A moment bootstrap for the Hubbard model on the stacked kagome lattice at n = 1

Spin-½ electrons move on an infinite three-dimensional lattice with sites A, B and C in each cell. Each cell's bonds, with the far end's cell offset in brackets, are of two types:
  α: A–B, A–C, B–C, B–A(1,0,0), C–A(0,1,0), B–C(1,−1,0), with t = 1
  β (between layers): A–A(0,0,1), B–B(0,0,1), C–C(0,0,1), with t = 0.5
Each site has six bonds.

  H = −Σ_bonds t T_ij + Σ_sites U d_i,

with T_ij = Σ_σ (c†_iσ c_jσ + h.c.), n_i = n_i↑ + n_i↓ and d_i = n_i↑ n_i↓. Here U = 2. There is n = 1 electron per site, and e is the ground-state energy per site. Which families of operators raise the lower bound on e most?

Bounds on e are rounded outwards (lower ones down, upper ones up). Gaps and percentages come from the rounded bounds.

For any operators O_a, the matrix ⟨O_a† O_b⟩ is positive semidefinite. The expectation values (moments) of a ground state averaged over the symmetries of H obey this. So the least energy of all symmetric moments that do, and that have the given density, is a lower bound, which a sum of squares certifies. Sites are named by position, so B100 is site B of cell (1,0,0). The equation of motion
  [c↑(A111), H] = −[c↑(B011) + c↑(C101) + c↑(B111) + c↑(C111)] − 0.5 [c↑(A110) + c↑(A112)] + 2 n↓(A111) c↑(A111)
suggests which O to try.

Positive density matrices on single bonds, kept throughout, give e ≥ −4.5250. At that optimum the amplitudes g = ⟨c†_i↑ c_j↑⟩ around a site have Σg² = 6 × 0.4975² ≈ 1.485, above Pauli's limit ⟨n↑⟩(1 − ⟨n↑⟩) = 0.500 × 0.500 ≈ 0.250. Operators are taken from windows: those of radius 0 to 2, counted in bonds, around the site A000 hold 1, 7 and 25 sites. Taking as O every c_i and c†_i in the largest window gives −1.8940. That optimum has Σg² = 4 × 0.2164² + 2 × 0.1061² ≈ 0.210. The site is empty, spin up, spin down or doubly occupied with probabilities 0.0246, 0.4754, 0.4754 and 0.0246, for which Cauchy–Schwarz allows 0.4754(√0.0246 + √0.0246)² ≈ 0.047, so no state has these moments. Adding b_iσ = (2n_i,−σ − 1)c_iσ gives −1.5305. With windows of radius 0, 1 and 2 this bound is −4.5250, −1.6795 and −1.5305.

Upper bounds come from trial states. Uncorrelated sites, filled at random so as to minimize just the on-site terms, have energy 0. A Hartree–Fock state with no appreciable local spins and about equal densities on all sites gives e ≤ −1.2959. Separate rods holding 16/27 of the bonds, in matrix-product states of bond dimension 50, give e ≤ −1.0953. A gap is the distance from a lower bound to −1.2959, relative to the energy 1.2959 gained over the uncorrelated sites.

Each round now tries every remaining family and keeps the best. One-site operators fill the window of radius 2, and the others that of radius 1, which has 8 bonds. Here a pair i, j is a bond; a triple i, j, k is any three connected sites; l is two bonds from i; ñ_i = n_i − 1; S is the spin. Adjoints and all spin components are included. The 3-site ρ is the density matrix of the sites A000 B000 C000, A010 B010 C100, A000 B000 A100, A000 B000 A001 and A000 A001 A002. A ground state also has ⟨[H, O]⟩ = 0, which is tried for number-conserving O of low degree whose equation needs no new moments. Trials above a size limit were skipped. Each entry is the rise of the rounded lower bound, in percent of the distance 0.2346 from −1.5305 to the upper bound, and 0 stands for anything under 0.05.
family | new moments at first | round 1 | round 2 | round 3 | round 4 | round 5
{n_i, n_i², S_i, c†_i c_j} | 183 | 0 | 0 | 0 | 0.2 | 0
{c_i c_i, c_i c_j} | 60 | 0 | 0 | 0 | 0.2 | 0
ñ_i c_j | 112 | 2.6 | 0.2 | 0.1 | 0.8 | kept
S_i c_j | 120 | 7.7 | kept | kept | kept | kept
c†_i c_j c_j | 112 | 0.1 | 0.3 | 0.2 | 0.5 | 1.4
ñ_i ñ_j | 12 | 0 | 0 | 0 | 0 | 0
S_i b_j | 120 | 2.9 | 1.0 | kept | kept | kept
c†_i c_j c_k | 789 | 0.2 | 0.9 | 0.7 | kept | kept
c_i c_j c_k | 166 | 0 | 0 | 0 | 0.3 | 0
ñ_i c_l | 191 | 0 | 0 | 0 | not tried | not tried
S_i S_l | 28 | 0 | 0 | 0 | 0 | 0
3-site ρ | 234 | 0 | 0.1 | 0.1 | 0.2 | 0
⟨[H, O]⟩ = 0 | 0 | 0 | 0 | 0 | 0.1 | 0.3
Once ñ_i c_j is in, the gain from c†_i c_j c_j grows from 0.5% to 1.4%. Once c†_i c_j c_k is in, the gain from ñ_i c_j grows from 0.1% to 0.8%. Most of what ñ_i c_j offered in round 1 is also supplied by S_i c_j.

In the ladder each row adds to those above it. The last columns are some uncertified means at one optimum. Sums and limits use their unrounded values.
added | moments | largest matrix | seconds for this solve alone | lower bound | gap | d_i | T_ij on α | T_ij on β | S_i·S_j on α | S_i·S_j on β | Σg² | its Cauchy–Schwarz limit
bonds only | 18 | 4 | <0.1 | −4.5250 | 249% | 0.225 | 1.990 | 1.990 | −0.412 | −0.412 | 1.485 | 0.248
c_i | 40 | 25 | <0.1 | −1.8940 | 46% | 0.025 | 0.866 | 0.424 | −0.713 | −0.502 | 0.210 | 0.047
b_i | 87 | 50 | <0.1 | −1.5305 | 18% | 0.174 | 0.838 | 0.402 | −0.295 | −0.193 | 0.196 | 0.227
S_i c_j | 207 | 66 | 0.2 | −1.5124 | 17% | 0.189 | 0.838 | 0.428 | −0.107 | −0.011 | 0.199 | 0.235
S_i b_j | 341 | 82 | 0.4 | −1.5100 | 17% | 0.191 | 0.839 | 0.430 | −0.103 | −0.004 | 0.199 | 0.236
c†_i c_j c_k | 1290 | 172 | 10 | −1.5083 | 16% | 0.193 | 0.839 | 0.430 | −0.093 | −0.008 | 0.199 | 0.237
ñ_i c_j | 1415 | 188 | 13 | −1.5064 | 16% | 0.193 | 0.840 | 0.427 | −0.091 | −0.008 | 0.199 | 0.237
c†_i c_j c_j | 1546 | 204 | 17 | −1.5031 | 16% | 0.195 | 0.841 | 0.422 | −0.095 | −0.010 | 0.199 | 0.238
all the others at once | 2163 | 230 | 24 | −1.5014 | 16% | 0.200 | 0.845 | 0.423 | −0.092 | −0.013 | 0.201 | 0.240
A spin with six neighbours has Σ_j S_i·S_j ≥ −2. In the row 'b_i', a site holds a spin with probability 0.652, which allows −1.304, yet the sum is −1.566. The later rows respect this to 0.01.

From the bound −1.5031 after round 5, leaving out c_i costs 0.1660; b_i costs 0.0212; S_i c_j costs 0.0080; c†_i c_j c_k costs 0.0054; ñ_i c_j costs 0.0040; c†_i c_j c_j costs 0.0033; S_i b_j costs 0.0003.

The gap 0.2055 of the best bound splits among the terms of H by the difference of their uncertified means:
term | coefficient per site | mean in the bound | in the best trial state | part of the gap
d_i | 2 | 0.200 | 0.250 | 0.100
T_ij on α bonds | −2 | 0.845 | 0.828 | 0.034
T_ij on β bonds | −0.5 | 0.423 | 0.279 | 0.072

Result: −1.5014 ≤ e ≤ −1.2959, a gap of 16%.